Slowest relaxation of a stirred mixture of 3 species

N particles react by
2A ⇌ A + B, k = 1 forward, 2 back
A + C ⇌ 2B, k = 1 forward, 2 back
A + C ⇌ 2C, k = 1 forward, 2 back
B + C ⇌ 2C, k = 1 forward, 1 back
at rates k·nn′/N, or k·n(n − 1)/N for like reactants. Bound the master equation's least nonzero decay rate Δ, over all compositions, as N → ∞.

All bounds are rounded outwards (lower ones down, upper ones up). The percentage width comes from the printed bounds.

Write dp/dt = −Hp/N. Detailed balance holds at A:B:C = 2:1:1, so H is similar to a sum of positive terms hᵢⱼ, one for each pair of particles. Two particles: H = [[2,−2], [−2,2]] on AA,AB; H = [[2,−4,0,−4], [−1,4,0,0], [0,0,1,−2], [−1,0,−1,6]] on AC,BB,BC,CC. So a pair term has norm at most 7.298.

Upper bounds. The fractions obey a′ = −a² + 2ab − 2ac + 2b² + 2c², b′ = a² − 2ab + 2ac − 4b² − bc + c², c′ = 2b² + bc − 3c². Near an equilibrium, linear observables are eigenfunctions up to an error of order 1/√N, so each nonzero eigenvalue x of the linearized dynamics is at least Δ. Its matrix is minus the Jacobian. For example, by composition A:B:C,
2:1:1 has [[4,−8,0], [−4,13,−5], [0,−5,5]]/4, x(2x² − 11x + 10) = 0, so Δ ≤ (11 − √41)/4 ≤ 1.1493.

Lower bounds. H² sums products of pair terms that coincide (≥ 0), share one particle (T) or are disjoint (R ≥ 0). If T + tR ≥ κH for n particles and some fixed t, averaging over the n-subsets of N particles gives T + tR(n − 3)/(N − 3) ≥ κH(N − 2)/(n − 2). For large N the left side is at most H², so Δ ≥ κ/(n − 2). For n = 3, κ is the least generalized eigenvalue away from the zero mode. On the class of connected states on which H acts:
AAA,AAB,AAC,ABB,ABC,ACC,BBB,BBC,BCC,CCC: H = [[6,−4,0,0,0,0,0,0,0,0], [−6,6,0,−4,0,0,0,0,0,0], [0,0,6,−4,−2,−4,0,0,0,0], [0,−2,−2,8,0,0,0,0,0,0], [0,0,−2,0,5,−2,−12,0,−4,0], [0,0,−2,0,−1,10,0,−4,0,−12], [0,0,0,0,−1,0,12,0,0,0], [0,0,0,0,0,−2,0,6,−2,0], [0,0,0,0,−1,0,0,−2,8,−6], [0,0,0,0,0,−2,0,0,−2,18]], T = [[36,−32,0,16,0,0,0,0,0,0], [−48,44,8,−40,0,0,0,0,0,0], [0,8,24,−32,−14,−28,24,16,8,48], [12,−20,−16,44,4,4,0,0,0,0], [0,0,−14,8,24,−8,−132,8,−20,48], [0,0,−14,4,−4,76,12,−40,28,−240], [0,0,2,0,−11,2,96,0,0,0], [0,0,4,0,2,−20,0,22,−14,24], [0,0,2,0,−5,14,0,−14,36,−114], [0,0,4,0,4,−40,0,8,−38,234]], κ = −3.453
That proves nothing.

Lower bounds on Δ as n grows. Knabe's version uses only the n-particle gap ε and the pair term's norm, and the other columns are κ/(n − 2):
n | largest matrix | gap ε of H ≥ | Knabe (ε − 7.298)/(n − 2) | t = 0 | t = 1 | t = 100 | seconds
3 | 10 | 0.7491 | none | fails (≈ −3.5) | fails (≈ −3.5) | fails (≈ −3.5) | 0.01
4 | 15 | 1.512 | none | fails (≈ −1.8) | fails (≈ −1.4) | fails (≈ −0.23) | 0.01
5 | 21 | 2.347 | none | fails (≈ −1.2) | fails (≈ −0.68) | 1.02 | 0.01
7 | 36 | 4.212 | none | fails (≈ −0.55) | fails (≈ −0.075) | 1.106 | 0.01
10 | 66 | 7.354 | 0.007 | fails (≈ −0.18) | 0.312 | 1.128 | 0.02
15 | 136 | 13 | 0.438 | 0.0700 | 0.601 | 1.138 | 0.08
25 | 351 | 24.57 | 0.750 | 0.251 | 0.829 | 1.1434 | 0.6

So 1.1434 ≤ Δ ≤ 1.1493, a width of 0.51% of the upper bound. A worst state (uncertified) at n = 25, t = 100 has mean composition 50:24:26%, against 50:25:25% for the best equilibrium above.